Density-matrix bounds for H₃SiSH as the Si–S bond stretches, (8e, 8o)

The model geometry is Cs, with these bond lengths in Å: Si–S 2.15; Si–H1, Si–H3 1.49; Si–H2 1.49; S–H4 1.35. Angles: H2–Si–S 105°, H1–Si–S 112°, H4–S–Si 96°. Dihedrals: H1–Si–S–H4 61°, H2–Si–S–H4 180°. From there Si–S is set to r = 2.15, 2.6, 3.1, 3.7, 4.3 and 5.4 Å, the pieces moving rigidly. At each point H is the Coulomb Hamiltonian of 8 electrons in the 8 natural orbitals of a ¹A′ CASSCF/cc-pVDZ solution, with 13 inner orbitals (10 a′, 3 a″) kept full. This finite model is defined by its integrals in double precision, and its lower bounds say nothing about the continuum.

Orbitals at 2.15 Å (Cs labels; main atomic weights):
1 (a′): σ(Si–S); S 3p 39%, Si 3s 27%, H1/H3 1s 15%
2 (a′): σ(Si–S, Si–H); H1/H3 1s 36%, Si 3p 30%, S 3p 24%
3 (a″): σ(Si–H1, Si–H3); H1/H3 1s 60%, Si 3p 38%
4 (a′): σ(S–H4); S 3p 54%, H4 1s 41%
5 (a′): σ*(Si–S, Si–H); Si 3s 31%, H1/H3 1s 30%, S 3p 17%
6 (a′): σ*(S–H4); H4 1s 42%, S 3p 30%
7 (a″): σ*(Si–H1, Si–H3); Si 3p 50%, H1/H3 1s 38%, non-valence 10%
8 (a′): σ*(Si–S); Si 3p 51%, S 3p 17%, non-valence 17%

E(r) is H's lowest singlet eigenvalue, in millihartree (mEh) from −688.811 hartree. The correlation energy will mean its depth below the restricted Hartree–Fock solution of H that is reached from Φ, the closed-shell determinant of these orbitals with most weight in that state. How do the lower bounds hold up along this path, and do MP2 or coupled cluster fall below them?

Energy bounds are rounded outwards (lower ones down, upper ones up), and MP2, CCSD and CCSD(T) energies towards E. The bounds' gaps, and the percentages that follow, come from the printed numbers.

⟨H⟩ is linear in the one- and two-electron density matrices (the moments), so its minimum under conditions that every state obeys is a lower bound, here certified in interval arithmetic. The minimizing moments are called the optimum. With annihilators a, occupations n = a†a and their total N, ⟨B†B⟩ ≥ 0 for any linear combination B of monomials aa (D), a†a† (Q) or a†a (G). For aaa (T1) or a†aa (T2), the three-electron terms cancel in ⟨B†B + BB†⟩ ≥ 0. The moments are spin-invariant, and obey the sum rules ⟨X(N − 8)⟩ = ⟨XS_z⟩ = 0 for X = 1 or a†a.

Full CI gives the trial state Ψ (¹A′), which is numerically exact, so the gaps below are the lower bounds' own slack.
r | natural occupations | weight of Φ | correlation energy | E ≤
2.15 Å | 1.99 1.98 1.98 1.98 0.03 0.02 0.02 0.01 | 0.96 | 55.1 | −54.603
2.6 Å | 1.98 1.98 1.98 1.95 0.06 0.02 0.02 0.02 | 0.94 | 64.7 | −30.969
3.1 Å | 1.98 1.98 1.98 1.84 0.16 0.02 0.02 0.02 | 0.89 | 81.5 | 12.926
3.7 Å | 1.98 1.98 1.97 1.57 0.44 0.03 0.02 0.02 | 0.76 | 113 | 44.481
4.3 Å | 1.98 1.98 1.97 1.29 0.71 0.03 0.02 0.02 | 0.62 | 149 | 55.114
5.4 Å | 1.98 1.98 1.97 1.06 0.94 0.03 0.02 0.02 | 0.51 | 192 | 58.175

Lower bounds, with each gap as a share of the correlation energy:
r | DQ | DQG | DQG+T1 | DQG+T1+T2
2.15 Å | −132.5 (141%) | −58.59 (7.2%) | −55.148 (0.99%) | −54.629 (0.047%)
2.6 Å | −222.3 (296%) | −35.50 (7.0%) | −31.599 (0.97%) | −31.011 (0.065%)
3.1 Å | −376 (477%) | 7.77 (6.3%) | 12.121 (0.99%) | 12.869 (0.070%)
3.7 Å | −487 (470%) | 39.40 (4.5%) | 43.709 (0.68%) | 44.427 (0.048%)
4.3 Å | −568 (418%) | 50.91 (2.8%) | 54.546 (0.38%) | 55.069 (0.030%)
5.4 Å | −683 (386%) | 54.78 (1.8%) | 57.797 (0.20%) | 58.142 (0.017%)
mean seconds | 0.1 | 0.3 | 0.6 | 4.4

Next is the DQG optimum, uncertified. An eigenvalue is the least value of a condition's mean square over B with coefficients of norm 1 (– if above −10⁻⁵).
r | DQG gap | largest difference from Ψ's occupations | T1 eigenvalue | T2 eigenvalue | gap closed by T1
2.15 Å | 3.987 | 0.0027 | −0.0037 | −0.0073 | 86%
2.6 Å | 4.531 | 0.0038 | −0.0049 | −0.0074 | 86%
3.1 Å | 5.156 | 0.0047 | −0.0067 | −0.010 | 84%
3.7 Å | 5.081 | 0.011 | −0.0090 | −0.013 | 85%
4.3 Å | 4.204 | 0.023 | −0.0084 | −0.011 | 86%
5.4 Å | 3.395 | 0.016 | −0.0081 | −0.010 | 89%

At 2.15 Å, Ψ has the leading weights |22220000⟩ 0.961, |22200200⟩ 0.0061, |21121010⟩ 0.0041 (digits are occupations of that point's natural orbitals, in order). The DQG optimum violates T1, for example on orbitals 1 [σ(Si–S)], 2 [σ(Si–S, Si–H)] and 8 [σ*(Si–S)]. Take B₁ = a₈↑a₂↑a₁↓ and B₂ = a₈↓a₂↑a₁↑ (braces are anticommutators).
rounded mean of | Ψ | DQG
{B₁†, B₁} = n₁↓n₂↑n₈↑ + (1−n₁↓)(1−n₂↑)(1−n₈↑) = 1 − n₁↓ − n₂↑ − n₈↑ + n₁↓n₂↑ + n₁↓n₈↑ + n₂↑n₈↑ | 0.0027 | 0.0005
{B₂†, B₂} = n₁↑n₂↑n₈↓ + (1−n₁↑)(1−n₂↑)(1−n₈↓) | 0.0014 | −0.0002
{B₁†, B₂} = [n₂↑ + (1−n₂↑)]a†₁↓a†₈↑a₈↓a₁↑ = a†₁↓a†₈↑a₈↓a₁↑ | 0.0002 | 0.0010
The last column's −0.0002 for B₂ is already impossible, and the cross term makes it worse. For B = B₁ − B₂, ⟨B†B + BB†⟩ = 0.0005 − 0.0002 − 2×0.0010 = −0.0017, against 0.0037 in Ψ. Alone, this 2×2 block gains next to nothing.

That optimum also violates T2, for example on orbitals 2 [σ(Si–S, Si–H)], 3 [σ(Si–H1, Si–H3)] and 4 [σ(S–H4)]. Take B₁ = a†₃↓a₃↑a₂↑ and B₂ = a†₄↓a₄↑a₂↑.
rounded mean of | Ψ | DQG
{B₁†, B₁} = n₂↑n₃↑(1−n₃↓) + (1−n₂↑)(1−n₃↑)n₃↓ = n₃↓ + n₂↑n₃↑ − n₂↑n₃↓ − n₃↑n₃↓ | 0.00126 | 0.00045
{B₂†, B₂} = n₂↑n₄↑(1−n₄↓) + (1−n₂↑)(1−n₄↑)n₄↓ | 0.00080 | −0.00002
{B₁†, B₂} = [n₂↑ + (1−n₂↑)]a†₃↑a†₄↓a₄↑a₃↓ = a†₃↑a†₄↓a₄↑a₃↓ | −0.00001 | 0.00054
The last column's −0.00002 for B₂ is already impossible, and the cross term makes it worse. For B = B₁ − B₂, ⟨B†B + BB†⟩ = 0.00045 − 0.00002 − 2×0.00054 = −0.00065, against 0.00208 in Ψ. Alone, this 2×2 block gains next to nothing.

At 3.1 Å, where the DQG gap is largest in mEh, Ψ has the leading weights |22220000⟩ 0.888, |22202000⟩ 0.077, |22020200⟩ 0.010. The DQG optimum violates T1, for example on orbitals 3 [σ(S–H4)], 4 [σ(Si–S)] and 6 [σ*(S–H4)]. For B = a₆↓a₄↑a₃↑, {B†, B} = n₃↑n₄↑n₆↓ + (1−n₃↑)(1−n₄↑)(1−n₆↓) = 1 − n₃↑ − n₄↑ − n₆↓ + n₃↑n₄↑ + n₃↑n₆↓ + n₄↑n₆↓ has the rounded mean 0.000 in Ψ, but −0.004 in that optimum. Alone, this inequality gives E ≥ 8.19, closing 8.1% of the gap.

That optimum also violates T2, for example on orbitals 3 [σ(S–H4)], 5 [σ*(Si–S)] and 6 [σ*(S–H4)]. For B = a†₅↓a₆↑a₃↓, {B†, B} = n₃↓(1−n₅↓)n₆↑ + (1−n₃↓)n₅↓(1−n₆↑) = n₅↓ − n₃↓n₅↓ + n₃↓n₆↑ − n₅↓n₆↑ has the rounded mean 0.000 in Ψ, but −0.004 in that optimum. Alone, this inequality gives E ≥ 8.11, closing 6.6% of the gap.

At 5.4 Å, Ψ has the leading weights |22220000⟩ 0.512, |22202000⟩ 0.453, |22020200⟩ 0.0062. The DQG optimum violates T1, for example on orbitals 3 [σ(S–H4)], 4 [σ(Si–S)] and 6 [σ*(S–H4)]. For B = a₆↓a₄↑a₃↑, {B†, B} = n₃↑n₄↑n₆↓ + (1−n₃↑)(1−n₄↑)(1−n₆↓) = 1 − n₃↑ − n₄↑ − n₆↓ + n₃↑n₄↑ + n₃↑n₆↓ + n₄↑n₆↓ has the rounded mean 0.000 in Ψ, but −0.002 in that optimum. Alone, this inequality gives E ≥ 54.80, closing 0.6% of the gap.

MP2, CCSD (iterated from the CISD amplitudes) and CCSD(T) are floating-point values for the same H, on the restricted Hartree–Fock solution that Φ relaxes to. A value below a lower bound is marked with the first rung that shows it. Unmarked values lie above E.
r | HOMO–LUMO gap (hartree) | MP2 | CCSD | CCSD(T)
2.15 Å | 0.85 | −36.1 | −54.510 | −54.569
2.6 Å | 0.58 | −7.7 | −30.787 | −30.899
3.1 Å | 0.39 | 45.3 | 13.34 | 13.065
3.7 Å | 0.26 | 94.7 | 45.38 | 44.564
4.3 Å | 0.19 | 120.6 | 56.45 | 54.63 < DQG+T1+T2
5.4 Å | 0.12 | 118.5 | 59.81 | 56.38 < DQG+T1
CCSD(T) is below this H's exact energy at 4.3 Å and 5.4 Å, at 5.4 Å by at least 58.142 − 56.38 = 1.762 mEh (0.92% of the correlation energy).

One point's lower bound and another's upper bound enclose E(5.4 Å) − E(2.15 Å), which the trial energies put at 112.778.
conditions | at least | at most | width over that
DQG | 54.78 − (−54.603) = 109.383 | 58.175 − (−58.59) = 116.765 | 6.5%
DQG+T1 | 57.797 − (−54.603) = 112.4 | 58.175 − (−55.148) = 113.323 | 0.82%
DQG+T1+T2 | 58.142 − (−54.603) = 112.745 | 58.175 − (−54.629) = 112.804 | 0.052%
DQG proves that 2.15 Å is the lowest of these points in this orbital space, whereas DQ cannot rule out 2.6 Å, 3.1 Å, 3.7 Å, 4.3 Å or 5.4 Å.